Glauber dynamics of a lattice gas on the anisotropic triangular lattice

Every site of the anisotropic triangular lattice (each site has 4 slanted bonds and 2 horizontal bonds) has a particle (●) or none (○). A configuration's weight has a factor 2 per slanted bond with both ends occupied, 1/4 per horizontal bond with both ends occupied and 1/3 per particle. At rate 1 each site is redrawn given the rest. Bound the generator's least nonzero decay rate Δ, for all large periodic systems whose sides are multiples of 6 cells.

All bounds and ranges are rounded outwards (lower limits down, upper ones up). The percentage width comes from the printed bounds.

Dobrushin's bound. A one-site difference between two coupled copies heals at rate 1. It spreads to a neighbour no faster than its influence, the total variation by which it changes that neighbour's law. So Δ ≥ 1 − Σ influence. Throughout, outside neighbours are treated as independent, even if shared or adjacent, which only adds cases. A site's law, as one neighbour (the partner) changes, with one row for each value of its odds:
other neighbours | odds ●:○ without the partner | P(●) if the partner is ●, ○ | influence
slanted bond:
slanted ●●●, horizontal ●● | 1:6 | 1/4, 1/7 | 3/28
slanted ●●●, horizontal ●○ | 2:3 | 4/7, 2/5 | 6/35
slanted ●●●, horizontal ○○ | 8:3 | 16/19, 8/11 | 24/209
slanted ●●○, horizontal ●● | 1:12 | 1/7, 1/13 | 6/91
slanted ●●○, horizontal ●○ | 1:3 | 2/5, 1/4 | 3/20
slanted ●●○, horizontal ○○ | 4:3 | 8/11, 4/7 | 12/77
slanted ●○○, horizontal ●● | 1:24 | 1/13, 1/25 | 12/325
slanted ○○○, horizontal ●● | 1:48 | 1/25, 1/49 | 24/1225
horizontal bond:
slanted ●●●●, horizontal ● | 4:3 | 1/4, 4/7 | 9/28
slanted ●●●●, horizontal ○ | 16:3 | 4/7, 16/19 | 36/133
slanted ●●●○, horizontal ● | 2:3 | 1/7, 2/5 | 9/35
slanted ●●●○, horizontal ○ | 8:3 | 2/5, 8/11 | 18/55
slanted ●●○○, horizontal ● | 1:3 | 1/13, 1/4 | 9/52
slanted ●○○○, horizontal ● | 1:6 | 1/25, 1/7 | 18/175
slanted ○○○○, horizontal ● | 1:12 | 1/49, 1/13 | 36/637
Here 1 − (4·6/35 + 2·18/55) is about −0.34, so it fails.

Pairs. Minus the generator is a sum H of projectors hₓ = 1 − (conditional average over site x), which commute unless adjacent, so H² ≥ H + Σ{h,h′} over bonds. Also {h,h′} ≥ −c(h + h′), with c the two sites' maximal correlation given the rest. The largest distinct values:
bond | their odds without each other | joint weights | c²
slanted | 2:3, 2:3 | [[8,6], [6,9]] | 36²/(14·15·14·15) = 36/1225
horizontal | 8:3, 8:3 | [[16,24], [24,9]] | 432²/(40·33·40·33) = 324/3025
So the largest c on each bond equals the largest influence, and this gains nothing on Dobrushin.

Clusters. A semidefinite program shares the products in H² among the bonds and the connected sets of k sites, so that each set's Σb{h,h′} + Σah is ≥ 0 for every boundary. Then Δ ≥ 1 − Σa, summed over the sets that contain a site.
k | shapes | boundary cases | Δ ≥ (each a constant) | Δ ≥ (each a depends on the neighbours) | unknowns in the latter | seconds
2 | 2 | 64 | fails (≈ −0.34) | fails (≈ −0.12) | 30 | 0.05
3 | 4 | 939 | 0.260 | 0.363 | 204 | 2
Without the positive products of non-neighbours, k = 3 gives 0.363.

Upper bound. Δ ≤ ⟨H²⟩/⟨H⟩ for any test function. Take Σεₓuₓ, with u = 1, 0 on ●, ○ and ε having phases in multiples of π/3 whose differences have mean cosine 1/2 on slanted bonds and −1/2 on horizontal bonds (averaging over the pattern's symmetric images gives every such bond that mean). With dₓ = hₓuₓ, the ratio is 1 + 2Σ_bonds Re(ε*ε′)⟨dd′⟩/Σ_sites |ε|²⟨d²⟩. Each average lies between its extremes over all boundary conditions of a surrounding patch:
patch | ⟨d²⟩ | ⟨dd′⟩ slanted | ⟨dd′⟩ horizontal | Δ ≤
10 sites (0.04 s) | 0.106 to 0.221 | −0.0339 to −0.0095 | 0.0228 to 0.0558 | 0.811
14 sites (0.06 s) | 0.121 to 0.219 | −0.0318 to −0.0121 | 0.0237 to 0.0517 | 0.782
20 sites (0.7 s) | 0.153 to 0.199 | −0.0292 to −0.0162 | 0.0281 to 0.0498 | 0.696
Per cell, the last is 1 + (−2·0.0162 − 0.0281)/(0.199). So 0.363 ≤ Δ ≤ 0.696, a width of 48% of the upper bound.